Weighted clusters for the spin-1 Heisenberg model in a field on a five-coordinated tetragonal net, J = (1, 0.3, 0.8), h = 3.5

Spins 1 sit on an infinite five-coordinated tetragonal net. Its 3D cell has eight sites (A1 to A8), and A7(−1,−1,1) is A7 shifted by (−1,−1,1) cells. Each cell's 20 bonds form three symmetry classes:
class 1, J₁ = 1: A1–A2, A1–A8, A2–A5, A3–A4, A3–A7(−1,−1,1), A4–A6(−1,−1,0), A5–A8(0,0,1), A6–A7 (making chains)
class 2, J₂ = 0.3: A1–A4, A1–A7(−1,0,1), A2–A3, A2–A6(0,−1,0), A3–A8(0,−1,0), A4–A5(−1,0,0), A5–A7(0,0,1), A6–A8 (making squares)
class 3, J₃ = 0.8: A1–A3(0,0,−1), A2–A4(1,0,−1), A5–A6, A7–A8(1,0,0) (making dimers)
H = Σ J Sᵢ·Sⱼ − h Σ Sᶻᵢ counts each bond once, with h = 3.5 and ħ = 1. Bound the ground-state energy per site, e.

Bounds are rounded outwards (lower ones down, upper ones up), and the levels in the term-by-term sum down; a tiny safety margin can shift even round values. Unless stated otherwise, gaps and percentages come from the printed numbers.

Let c₁, c₂, c₃ be the means of ⟨S·S⟩ over each class and m that of ⟨Sᶻ⟩ over the sites. Then e = c₁ + 0.3 c₂ + 0.4 c₃ − 3.5 m. Let each bond take the field (35/34)|J| from each end. One bond has S·S = −2, −1, 1 at total spin 0, 1, 2, and its lowest levels there are −2, −69/34, −18/17 in class 1; −0.6, −207/340, −27/85 in class 2; −1.6, −138/85, −72/85 in class 3. Term by term, e ≥ −69/34 − 0.6089 − (1/2) × 138/85 > −3.4501.

Any state bounds e from above. These repeat a unit along the given cell vectors, perhaps with commuting or disjoint gates on top, so that interval arithmetic can evaluate them on the infinite lattice.
optimized unit | repeated by | e ≤
24 unentangled spins | (1,0,0) (1,−1,−3) (0,1,0) | −2.3190
24 spins with 60 commuting gates exp(−iθSᶻSᶻ), one a bond, in local axes | (1,0,0) (1,−1,−3) (0,1,0) | −2.4187
one 10-site, one 8-site and one 6-site cluster | (1,0,0) (1,−1,−3) (0,1,0) | −2.3943
one 10-site, one 8-site and one 6-site cluster joined by six 3-site and three 2-site gates | (1,0,0) (1,−1,−3) (0,1,0) | −2.4287

For Anderson's cluster bound, spread one cell's total couplings, 8 for c₁, 2.4 for c₂, 3.2 for c₃ and −28 for m, over the matching terms in a cluster, to make an operator W. Averaged over its symmetry copies, ⟨W⟩ = 8e in the ground state, so e ≥ λ/8 for its lowest eigenvalue λ. The weights can be tuned, and other terms added with weights that cancel over equivalent places, since neither changes that average. These are five of 38 clusters tried with tuned weights, each the best trade-off of bound and simplicity in its size range, except III, picked as a weaker contrast:
I, a pentagon: A1, A2, A5, A6, A8
II, a pentagon with one of its 15 neighbours: A1, A2, A5, A6, A8, A4(1,0,−1)
III, a class-3 bond with four of its eight neighbours: A1, A3(0,0,−1), A4, A2(0,0,−1), A2, A4(0,0,−1)
IV, a pentagon with two of its 15 neighbours: A1, A2, A5, A6, A8, A7(−1,0,1), A8(0,0,1)
V, a pentagon with three of its 15 neighbours: A1, A2, A5, A6, A8, A7(−1,0,1), A8(0,0,1), A3(0,1,0)

The table has certified lower bounds on e, with the number of free weights in brackets. The gap is from a row's best bound to the best trial state's energy, relative to that energy's magnitude, 2.4287.
cluster | sites | bonds by class | equal weights | tuned weights | added one- and two-site terms | added three-site terms | gap | seconds
I | 5 | 3+1+1 | −2.7671 | −2.7418 (6) | −2.7360 (26) | −2.7359 (40) | 13% | 0.5
II | 6 | 3+1+2 | −3.1198 | −2.7033 (8) | −2.6755 (44) | −2.6650 (100) | 9.7% | 4
III | 6 | 2+2+1 | −3.7355 | −2.9913 (2) | −2.9816 (5) | none free | 23% | 0.7
IV | 7 | 4+2+2 | −3.0257 | −2.6680 (11) | −2.6403 (69) | not run | 8.7% | 2
V | 8 | 5+3+2 | −2.9223 | −2.6538 (14) | not run | not run | 9.3% | 4
On IV, tuned weights close 60% of the gap from −3.0257 and added one- and two-site terms 4.6%. The 5 sites of I beat the 6 of III by 0.2457.

Number the sites of IV from 1 to 7. Each row's terms share its weight evenly.
for | terms | equal weight | mean in a ground state of that W | tuned weight
c₁ | 1–2 | 2 | −1.071 | 2.4
c₁ | 1–5 | 2 | −1.546 | 1.3
c₁ | 2–3 | 2 | −0.972 | 2.7
c₁ | 3–7 | 2 | −1.539 | 1.6
c₂ | 1–6 | 1.2 | −1.154 | 1.4
c₂ | 4–5 | 1.2 | 0.523 | 1
c₃ | 3–4 | 1.6 | −1.207 | 1.9
c₃ | 6–7 | 1.6 | 0.464 | 1.3
m | 1 | −4 | −0.536 | −5.5
m | 2 | −4 | 0.831 | −5
m | 3 | −4 | −0.497 | −6.6
m | 4 | −4 | 0.863 | −3
m | 5 | −4 | 0.739 | −2.3
m | 6 | −4 | 0.880 | −2.7
m | 7 | −4 | 0.720 | −2.9
Equal weights let m be −0.536 on site 1 but 0.880 on the equivalent site 6. Tuning gives these two terms the weights −5.5 and −2.7, and both means become 0.429 in a mixture of the tuned W's lowest states. For total Sᶻ = 1, 2, 3, 4, 5, W's lowest levels are −20.0434, −20.9561, −21.3520, −21.1293, −20.3318, and no other sector goes below the least of them. With these rounded weights, interval Cholesky factorization proves W ≥ −21.3521, so e ≥ −2.6691. The table's −2.6680 comes from a separate certificate, with the weights tuned to seven decimals.

That optimum still tells apart operators that the lattice makes equivalent. Added terms equalize the sets (a), (b) and (c) in turn, each the best of up to four tried, using nine of the 58 further free weights.
set | added terms | mean just before its turn | weight
(a) | SˣSˣ + SʸSʸ on 1–3 | 0.061 | −1.11
(a) | SˣSˣ + SʸSʸ on 2–5 | 0.244 | 0.52
(a) | SˣSˣ + SʸSʸ on 2–7 | 0.280 | 0.59
(b) | (Sᶻ₁)² | 0.640 | 0.45
(b) | (Sᶻ₂)² | 0.562 | −0.37
(b) | (Sᶻ₃)² | 0.644 | 0.91
(b) | (Sᶻ₄)² | 0.580 | −0.31
(b) | (Sᶻ₅)² | 0.583 | −0.19
(b) | (Sᶻ₆)² | 0.582 | −0.13
(b) | (Sᶻ₇)² | 0.584 | −0.36
(c) | SˣSˣ + SʸSʸ on 2–4 | 0.372 | 0.54
(c) | SˣSˣ + SʸSʸ on 3–6 | 0.228 | −0.54
The 15 earlier weights are now 1.92, 1.5, 2.57, 2.01, 1.64, 0.76, 2.08, 1.12, −5.57, −4.02, −7.73, −2.72, −2.12, −2.86, −2.98. With this rounding, W ≥ −21.1902, so e ≥ −2.6488, a gain of 0.0203. With unrounded weights, the three steps bring 53%, 21% and 26% of the gain. The table's −2.6403 comes from a separate certificate, with all 69 free weights tuned to seven decimals.

The best lower bound is the table's entry for IV with added one- and two-site terms, whose certificate isn't printed. So −2.6403 ≤ e ≤ −2.4287, which is 0.1097 to 0.3213 below the unentangled state's −2.3190. Diagonalizing 8 sites with periods (1,0,0) (0,1,0) (0,0,1) gives an uncertified −2.3825, which the upper bound rules out for the infinite lattice.
uncertified mean | optimum of cluster IV | best trial state | difference × coefficient in e
c₁ | −0.5908 | −0.4486 | 0.1422
c₂ | −0.5573 | −0.0165 | 0.1622
c₃ | −0.6675 | −0.3415 | 0.1304
m | 0.4615 | 0.5253 | −0.2233
The last column adds up to 0.2115, which differs from cluster IV's gap of 0.2116 owing to rounding.

Retuning cluster IV, without added terms, at other values of h gives these bounds, beside its uncertified means:
h | e ≥ | c₁ | c₂ | c₃ | m
0.5 | −1.9815 | −1.11 | −1.11 | −1.27 | 0.06
1.5 | −2.0946 | −1.07 | −1.04 | −1.20 | 0.15
2.5 | −2.3028 | −0.92 | −0.85 | −1.05 | 0.29
4.5 | −3.1948 | −0.29 | −0.23 | −0.36 | 0.60
5.5 | −3.9052 | 0.23 | 0.27 | 0.23 | 0.78
7.5 | −5.8001 | 1.00 | 1.00 | 1.00 | 1.00
Used as a trial state at another h, the original ground state has energy e + (−m)(h − 3.5), which can't be below that row's bound. Since e ≤ −2.4287, h = 5.5 gives m ≤ (−3.9052 + 2.4287)/(−2) ≤ 0.739 and h = 1.5 gives m ≥ (−2.0946 + 2.4287)/2 ≥ 0.167.